Cutting a C₁₅H₁₃ radical with two hexagons into fragments: lower bounds in the extended Hubbard model

The molecule is C₁₅H₁₃, with the SMILES C=Cc1cccc([CH]c2ccccc2)c1. Its 15 carbons, numbered in that order, have one π orbital each, and the 16 bonds are 1–2–…–14, 3–15, 7–15 and 9–14. The Hamiltonian is H = −t Σ hᵢⱼ + U Σ nᵢ↑nᵢ↓ + V Σ (nᵢ − 1)(nⱼ − 1), where hᵢⱼ = Σσ (c†ᵢσ cⱼσ + h.c.) hops along a bond. Here t = 1, U = 4 and V = 1.5 on the bonds, so energies are in units of t.

We bound E₀, the lowest energy of this finite lattice model with 15 π electrons, using interacting pieces of at most six atoms.

Bounds are rounded outwards (lower ones down, upper ones up). Gaps and percentages come from the printed numbers.

From above, the best determinant found gives −10.322 and a matrix-product state of bond dimension 200 gives E₀ ≤ −11.875, with a hopping energy of −17.8. For a lower bound, put xᵢ = nᵢ − 1 and qᵢ = xᵢ²/2. Since Σxᵢ = 0, the on-site terms equal 4Σqᵢ. If H is cut into pieces, E₀ is at least the sum of their lowest eigenvalues, each taken over all electron numbers N and spins S (Anderson's bound).

Start with the stars (an atom and its neighbours). A piece that lies inside a larger one is dropped. Each term is shared equally among those of the 14 pieces that contain it. Like pieces share a row.

piece | how many | N, S | energy ≥
−h₁₂ − (1/2)h₂₃ + 4q₁ + 2q₂ + q₃ + (3/2)x₁x₂ + (3/4)x₂x₃ | 1 | 3, 1/2 | −1.554
−(1/2)(h₂₃ + h₃₄ + h₃,₁₅) + 2q₂ + q₃ + (4/3)(q₄ + q₁₅) + (3/4)(x₂x₃ + x₃x₄ + x₃x₁₅) | 1 | 4, 1 | −1.336
−(1/2)(h₃₄ + h₄₅) + q₃ + (4/3)(q₄ + q₅) + (3/4)(x₃x₄ + x₄x₅) | 4 | 3, 1/2 | −1.096
−(1/2)(h₃,₁₅ + h₇,₁₅) + q₃ + q₇ + (4/3)q₁₅ + (3/4)(x₃x₁₅ + x₇x₁₅) | 2 | 3, 1/2 | −1.137
−(1/2)(h₄₅ + h₅₆) + (4/3)(q₄ + q₅ + q₆) + (3/4)(x₄x₅ + x₅x₆) | 4 | 3, 1/2 | −1.053
−(1/2)(h₆₇ + h₇₈ + h₇,₁₅) + (4/3)(q₆ + q₈ + q₁₅) + q₇ + (3/4)(x₆x₇ + x₇x₈ + x₇x₁₅) | 2 | 4, 1 | −1.390

So E₀ ≥ −1.554 − 1.336 − 4×1.096 − 2×1.137 − 4×1.053 − 2×1.390 = −16.540. The pieces' ground states disagree: ⟨h₆₇⟩ is 1.11 in {6, 7, 8, 15} but 1.45 in {5, 6, 7} (the symmetry-averaged trial state has 1.04), and ⟨q₃⟩ is 0.050 in {1, 2, 3} but 0.224 in {2, 3, 4, 15} (the trial state has 0.183). Moving a little of a term to the piece where it contributes the higher energy raises the sum.

The next table tunes the shares, then adds a free-electron piece that spans the whole graph (its minimum is −Σ|one-electron levels|), and then lets overlapping pieces trade terms Sᵢ·Sⱼ, xᵢxⱼ and longer hops that cancel in the sum. A linking piece is a bond that those rings miss, with its neighbours if that makes at most six.

pieces | how many | atoms in each | equal | tuned | free piece | trades | gap/hopping energy | seconds
bonds | 16 | 2 | −29.25 | −29.15 | −18.66 | −18.66 | 38% | 2.4
stars | 14 | 3–4 | −16.54 | −14.06 | −14.05 | −13.84 | 11% | 4.3
connected triples | 20 | 3 | −17.97 | −15.69 | −14.87 | −14.77 | 16% | 5.4
hexagons with linking pieces | 5 | 5–6 | −14.42 | −12.94 | −12.94 | −12.68 | 4.5% | 14
connected sets of four | 27 | 4 | −17.87 | −13.71 | −13.71 | −13.19 | 7.4% | 18
bonds with all their neighbours | 15 | 4–5 | −16.46 | −13.43 | −13.43 | −12.84 | 5.4% | 15

For the hexagons with linking pieces, the three steps remove 58%, 0% and 10% of the equal shares' gap.

Here is a whole certificate on the hexagons with linking pieces, with the shares from the column “tuned” rounded. A piece's slack is its mean in the trial state less its bound.

piece | copies | N, S | energy ≥ | slack
−(h₁₂ + h₂₃) − 0.45h₃₄ − 0.55h₃,₁₅ + 4(q₁ + q₂) + 3.3q₃ + 0.1q₄ + 0.8q₁₅ + 1.5(x₁x₂ + x₂x₃) + 0.7x₃x₄ + 0.85x₃x₁₅ | 1 | 5, 1/2 | −2.450 | 0.151
−0.55h₃₄ − 0.45h₃,₁₅ − (h₄₅ + h₅₆) − 0.25h₆₇ − 0.15h₇,₁₅ + 0.7q₃ + 3.9q₄ + 4q₅ + 3.65q₆ − 0.35q₇ + 2.7q₁₅ + 0.8x₃x₄ + 0.65x₃x₁₅ + 1.5(x₄x₅ + x₅x₆) + 0.55x₆x₇ + 0.5x₇x₁₅ | 1 | 6, 0 | −2.731 | 0.220
−0.75h₆₇ − 0.9h₇₈ − 0.85h₇,₁₅ − 0.05h₈₉ + 0.35q₆ + 4.45q₇ + 2q₈ − 0.05q₉ + 0.5q₁₅ + 0.95x₆x₇ + 1.25x₇x₈ + x₇x₁₅ + 0.35x₈x₉ | 1 | 4, 1 or 6, 1 | −2.081 | 0.278
−0.1h₇₈ − 0.95h₈₉ − 0.75(h₉,₁₀ + h₉,₁₄) − 0.1q₇ + 2q₈ + 4.65q₉ + 0.45(q₁₀ + q₁₄) + 0.25x₇x₈ + 1.15x₈x₉ + 1.05(x₉x₁₀ + x₉x₁₄) | 1 | 5, 1/2 | −2.030 | 0.284
−0.25(h₉,₁₀ + h₉,₁₄) − (h₁₀,₁₁ + h₁₁,₁₂ + h₁₂,₁₃ + h₁₃,₁₄) − 0.6q₉ + 3.55(q₁₀ + q₁₄) + 4(q₁₁ + q₁₂ + q₁₃) + 0.45(x₉x₁₀ + x₉x₁₄) + 1.5(x₁₀x₁₁ + x₁₁x₁₂ + x₁₂x₁₃ + x₁₃x₁₄) | 1 | 6, 0 | −3.655 | 0.139

So E₀ ≥ −2.450 − 2.731 − 2.081 − 2.030 − 3.655 = −12.947. The slacks add up to 1.072, which is this certificate's gap, and 26% of that lies in the piece on {7, 8, 9, 10, 14}. The best entry in the table of all the cuts gives −12.68 ≤ E₀ ≤ −11.875.